A spin-3 Bose gas with collision energies 3, 4, 0, 9: bounds for all particle numbers

N bosons of spin f = 3 share one spatial mode, so each has 7 states. With n_F the number of pairs of total spin F = 0, 2, 4, 6,
H = 3 n₀ + 4 n₂ + 9 n₆.
Bound the ground-state energy E_N for every N, and the energy per pair e = lim 2E_N/N².

Bounds are rounded outwards (lower ones down, upper ones up).

The energy per pair is linear in the fractions x_F of pairs with each F, and any condensate bounds it from above. In one Zeeman state the x_F are squared Clebsch–Gordan coefficients, and the energies are about 9 for |3⟩, 4.909 for |2⟩, 5.234 for |1⟩ and 5.087 for |0⟩. The lowest has x = (0, 0, 5/11, 6/11). Among all superpositions of two Zeeman states, the following have the two lowest interior minima. The state √p |2⟩ + √(1 − p) |−2⟩ has (54/11) p² + (54/11) (1 − p)² + (240/77) p(1 − p), which is 249/77 ≤ 3.234 at p = 1/2. The state √p |3⟩ + √(1 − p) |0⟩ has 9 p² + (1175/231) (1 − p)² + (36/11) p(1 − p), which is at most 3.986 at p = 0.319. A search over all 7 amplitudes finds nothing below the best of these, so e ≤ 3.234, with x ≈ (0.143, 0, 0.545, 0.312).

For k = 1, …, 6, the rank-k multipole's square, N + 2 Σ R_k(F) n_F with the 6j symbol R_k(F) = 7{3 3 F; 3 3 k}, isn't negative. So G_k = Σ R_k(F) x_F ≥ −1/(N − 1), which tends to 0. Minimizing over the x_F under such conditions bounds e from below. Start from e ≥ 0 at x₄ = 1, and each time impose the violated one that gains most.
1. G₁ = (−12 x₀ − 9 x₂ − 2 x₄ + 9 x₆)/12 is −1/6 there. Imposing G₁ ≥ 0 gives e ≥ 1.636, at x₄ = 9/11 and x₆ = 2/11. In its place, G₂ (which was −0.50) would give 1.000.
2. G₂ = (60 x₀ + 19 x₂ − 30 x₄ + 25 x₆)/60 is −1/3 there. Imposing G₂ ≥ 0 gives e ≥ 3.233, at x₀ = 1/7, x₄ = 6/11 and x₆ = 24/77.
All 6 now hold. As Σ x_F = 1,
3 x₀ + 4 x₂ + 9 x₆ = 249/77 + (387/77) G₁ + (369/77) G₂ + (166/55) x₂,
so for every N, (249/77) N(N − 1) − (108/11) N ≤ 2E_N ≤ (249/77) N(N − 1).

The two sides meet: e = 249/77, against a mean of 5 over all pair states. So the condensate √(1/2) |2⟩ + √(1/2) |−2⟩ is a global minimum, and any other also has G₁ = G₂ = x₂ = 0. Unrounded, the best condensate has G₁ = 0, G₂ = 0, G₃ = 0, G₄ ≈ 0.42, G₅ = 0, G₆ ≈ 0.17.

At finite N, the bounds on E_N are:
N | ≥ (same certificate) | ≥ (linear program at this N) | ≤ (diagonalization) | ≤ (condensate)
8 | 51.2 | 51.2 | 65.1 | 90.6
9 | 72.2 | 72.2 | 90.3 | 116.5
12 | 154.5 | 154.5 | 175.5 | 213.5
16 | 309.5 | 309.5 | 337.3 | 388.1
24 | 774.7 | 774.7 | 816.3 | 892.6